Ground-state phase diagram of the Ising model on the Shastry–Sutherland lattice

The infinite Shastry–Sutherland lattice has sites (1,−2), (−2,−1), (2,1), (−1,2), repeated with periods (6,0) and (0,6), with metric R² = x² + y². Each site has a spin σ = ±1, and H = Σ J σᵢσⱼ, counting each pair once, with couplings labelled by symmetry class.

class | R² | example | pairs per site
1 | 8 | (4,−1) to (2,1) | 1/2
2 | 10 | (2,1) to (−1,2) | 2
4 | 32 | (1,−2) to (5,2) | 1/2
5 | 34 | (1,−2) to (−4,1) | 2

Bound the ground-state energy per site, E₀, for all real J₁, J₂, J₄ and J₅.

With spatial averages C = ⟨σᵢσⱼ⟩, the energy per site is E = (1/2)J₁C₁ + 2J₂C₂ + (1/2)J₄C₄ + 2J₅C₅. An inequality that holds in every state of a small cluster can be averaged over all the cluster's symmetry images. That makes it a linear constraint on these moments in any configuration, periodic or not. Below, a, b, c, … are the values on a cluster's sites, in order, and brackets give the classes of their pairs.

On the triangle a (4,−1), b (2,1), c (−1,2) [ab in class 1; bc in 2; ac in 5], ⟨(a−b+c)²⟩ = 3 − 2C₁ − 2C₂ + 2C₅ ≥ 1, as the sum is odd, so L₁ = 1 − C₁ − C₂ + C₅ ≥ 0.
On the sites of L₁, (b+c−a)² ≥ 1 gives L₂ = 1 − C₁ + C₂ − C₅ ≥ 0.
On the triangle a (1,−2), b (2,1), c (5,2) [ab, bc in 2; ac in 4], (a−b+c)² ≥ 1 gives L₃ = 1 − 2C₂ + C₄ ≥ 0.
On the sites of L₃, (a+b+c)² ≥ 1 gives L₄ = 1 + 2C₂ + C₄ ≥ 0.
On (2,1), (−1,2), (1,4) [bc in 1; ab, ac in 2], (b+c−a)² ≥ 1 gives L₅ = 1 + C₁ − 2C₂ ≥ 0.
On (4,−1), (−1,2), (1,4) [bc in 1; ab, ac in 5], (b+c−a)² ≥ 1 gives L₆ = 1 + C₁ − 2C₅ ≥ 0.
On the sites of L₆, (a+b+c)² ≥ 1 gives L₇ = 1 + C₁ + 2C₅ ≥ 0.
On the sites of L₅, (a+b+c)² ≥ 1 gives L₈ = 1 + C₁ + 2C₂ ≥ 0.

These, with the obvious 1 − C₄ ≥ 0, enclose a polytope with 11 vertices. As E is linear, its least value at a vertex bounds E₀ from below.

vertex | k with Lₖ = 0 | C₁ | C₂ | C₄ | C₅ | E
I | 1, 2, 3, 5, 6 | 1 | 1 | 1 | 1 | (J₁ + 4J₂ + J₄ + 4J₅)/2
II | 1, 2, 4, 7, 8 | 1 | −1 | 1 | −1 | (J₁ − 4J₂ + J₄ − 4J₅)/2
III | 3, 4, 5, 6, 7, 8 | −1 | 0 | −1 | 0 | (−J₁ − J₄)/2
IV | 1, 2, 3, 4 | 1 | 0 | −1 | 0 | (J₁ − J₄)/2
V | 1, 3, 5, 7 | 0 | 1/2 | 0 | −1/2 | J₂ − J₅
VI | 2, 4, 6, 8 | 0 | −1/2 | 0 | 1/2 | J₅ − J₂
VII | 5, 6, 7, 8 | −1 | 0 | 1 | 0 | (J₄ − J₁)/2
VIII | 2, 3, 4, 6 | 1/3 | 0 | −1 | 2/3 | (J₁ − 3J₄ + 8J₅)/6
IX | 1, 3, 4, 7 | 1/3 | 0 | −1 | −2/3 | (J₁ − 3J₄ − 8J₅)/6
X | 1, 5, 7 | 0 | 1/2 | 1 | −1/2 | (2J₂ + J₄ − 2J₅)/2
XI | 2, 6, 8 | 0 | −1/2 | 1 | 1/2 | (J₄ + 2J₅ − 2J₂)/2

Periodic structures realize these:
I: σ = +1 everywhere.
II: σ = −1 only where x ≡ 1 mod 2 (4-site cell).
III: σ = −1 only where y ≡ 1 mod 3 (4-site cell).
IV: σ = −1 only where y ≡ 1, 8, 10, 11 mod 12 (8-site cell).
V: σ = −1 only where y ≡ 1, 2, 10, 11 mod 12 (8-site cell).
VI: σ = −1 only where y ≡ 1, 4, 8, 11 mod 12 (8-site cell).
VII: σ = −1 only where y ≡ 0, 3 mod 4 (8-site cell).
VIII: σ = −1 only where y ≡ 1, 2, 4, 7, 14, 17 mod 18 (12-site cell).
IX: σ = −1 only where y ≡ 1, 2, 8 mod 9 (12-site cell).
X: σ = −1 only where 3x + y ≡ 1, 3 mod 8 (16-site cell).
XI: σ = −1 only where x − y ≡ 1, 3 mod 8 (16-site cell).

As all 11 are realized, the bound is always exact. A realized vertex is a ground state wherever no adjacent vertex (in brackets) is lower, for example:
IX: J₁ + 3J₄ ≥ 6J₂ + 2J₅ (II), 2J₅ ≥ J₁ (III), J₁ + 4J₅ ≥ 0 (IV), 6J₂ + 3J₄ + 2J₅ ≥ J₁ (V).
X: J₁ + 2J₂ + 6J₅ ≥ 0 (I), J₁ ≥ 6J₂ + 2J₅ (II), J₄ ≤ 0 (V), 2J₅ ≥ J₁ + 2J₂ (VII).
XI: J₁ + 6J₂ + 2J₅ ≥ 0 (I), J₁ ≥ 2J₂ + 6J₅ (II), J₄ ≤ 0 (VI), 2J₂ ≥ J₁ + 2J₅ (VII).

The last table starts from the box in which each moment has its own range, and admits the Lₖ by cluster size. It counts the region's vertices and those that a structure realizes. The searches whose results were kept took 0.5 s.

inequalities | vertices | realized | relative volume
none | 16 | 2 | 8.47
up to 3 sites | 11 | 11 | 1.00